(s + p)⊗t₁ᵤ pseudo-Jahn–Teller model: bounds on ⟨σz⟩

A level |s⟩ (σz = −1) and three degenerate levels |i⟩ (σz = +1) are mixed by three degenerate vibrations aᵢ. Their number of quanta, N = Σaᵢ†aᵢ, has no cut-off, and in units of one quantum
H = N + 0.5σz + Σᵢ(|s⟩⟨i| + |i⟩⟨s|)(aᵢ + aᵢ†).
Enclose ⟨σz⟩ in the lowest of the states that H connects to |s⟩ with no quanta.

Bounds are rounded outwards (lower ones down, upper ones up), and pivots are rounded down. Widths come from the printed numbers.

Rotations and reflections leave one state for each N: (Σaᵢ†²)ʲ on the starting state for N = 2j, and Σaᵢ†|i⟩⟨s| on that for N = 2j+1. Raising an |s⟩ state gives Σaᵢaᵢ† = N + 3 as the squared norm, and lowering it gives N. In this chain d(n) = ⟨n|H|n⟩ and β(n) = ⟨n−1|H|n⟩², counting sites from 0.
d(2j) = 2j − 0.5, β(2j) = 2j.
d(2j+1) = (2j+1) + 0.5 = 2j + 1.5, β(2j+1) = 2j+3.
Thus d = −0.5, 1.5, 1.5, 3.5, 3.5, 5.5, 5.5, 7.5, … and β = 0, 3, 2, 5, 4, 7, 6, 9, ….

The lowest state is a trial state for H + εσz, whose lowest level therefore obeys E(ε) ≤ E(0) + ε⟨σz⟩. So E(0) is needed from above, and E(±ε) from below. The state ψ = (100, −74, 49, −25, 12, −5, 2) has Σψ² = 18675 and Σdψ² = −5000 + 8214 + 3601.5 + 2187.5 + 504 + 137.5 + 22 = 9666.5, and the links subtract 2(7400√3 + 3626√2 + 1225√5 + 300√4 + 60√7 + 10√6) ≥ 42935, so ⟨H⟩ ≤ (9666.5 − 42935)/18675 ≤ −1.7814. Its own value of σz, (−10000 + 5476 − 2401 + 625 − 144 + 25 − 4)/18675 ≈ −0.344, is no bound.

For ε = 0.05, d(2j) = 2j − 0.55 and d(2j+1) = 2j + 1.55. For any weight q > 0, a link can lower the energy by at most qψ(n)² + (β/q)ψ(n−1)², by a completed square. So H ≥ diag R, with R(n) = d(n) − q(n) − β(n+1)/q(n+1) and q(0) = 0. The weights q(2j) = 0.8(2j) and q(2j+1) = 0.8(2j+3) give
R(2j) = 2j − 0.55 − 0.8(2j) − 1.25 = 0.4j − 1.8,
R(2j+1) = 2j + 1.55 − 0.8(2j+3) − 1.25 = 0.4j − 2.1.
Beyond site 6, R(n) ≥ R(7) = −0.9 ≥ x = −1.7995, so there the pivots of H − x, eliminated inwards by p(n) = d(n) − x − β(n+1)/p(n+1), are at least q(n). From q(7) = 7.2, rounding down:
p(6): 7.2495 − 9/7.2 → 5.9995
p(5): 7.3495 − 6/5.9995 → 6.3494
p(4): 5.2495 − 7/6.3494 → 4.147
p(3): 5.3495 − 4/4.147 → 4.3849
p(2): 3.2495 − 5/4.3849 → 2.1092
p(1): 3.3495 − 2/2.1092 → 2.4012
p(0): 1.2495 − 3/2.4012 → 0.0001
All are positive, so E(0.05) ≥ −1.7995.

For ε = −0.05, d(2j) = 2j − 0.45 and d(2j+1) = 2j + 1.45. The same q gives R(2j) = 0.4j − 1.7 and R(2j+1) = 0.4j − 2.2. Beyond site 6, R(n) ≥ R(7) = −1 ≥ x = −1.7652, and from q(7) = 7.2:
p(6): 7.3152 − 9/7.2 → 6.0652
p(5): 7.2152 − 6/6.0652 → 6.2259
p(4): 5.3152 − 7/6.2259 → 4.1908
p(3): 5.2152 − 4/4.1908 → 4.2607
p(2): 3.3152 − 5/4.2607 → 2.1416
p(1): 3.2152 − 2/2.1416 → 2.2813
p(0): 1.3152 − 3/2.2813 → 0.0001
So E(−0.05) ≥ −1.7652.

Hence ⟨σz⟩ ≥ (−1.7995 + 1.7814)/0.05 = −0.362 and ⟨σz⟩ ≤ (−1.7814 + 1.7652)/0.05 = −0.324. With more digits in the energies:
last site kept | ε | lower | upper | width/range of σz
3 | ±0.1 | −0.72 | 0.07 | 0.40
3 | ±0.01 | −4.02 | 3.36 | 3.7
3 | ±0.001 | −37.2 | 36.6 | 37
6 | ±0.1 | −0.366 | −0.320 | 0.023
6 | ±0.01 | −0.369 | −0.317 | 0.026
6 | ±0.001 | −0.58 | −0.11 | 0.24
12 | ±0.1 | −0.363 | −0.322 | 0.021
12 | ±0.01 | −0.3452 | −0.3411 | 0.0021
12 | ±0.001 | −0.34334 | −0.34293 | 2.1e-4

The curvature −E″(0) ≈ 0.40 adds about 0.40|ε| to the width at small ε, while errors in the energies are divided by |ε|. From the row with last site 12 and ε = ±0.001, −0.34334 ≤ ⟨σz⟩ ≤ −0.34293.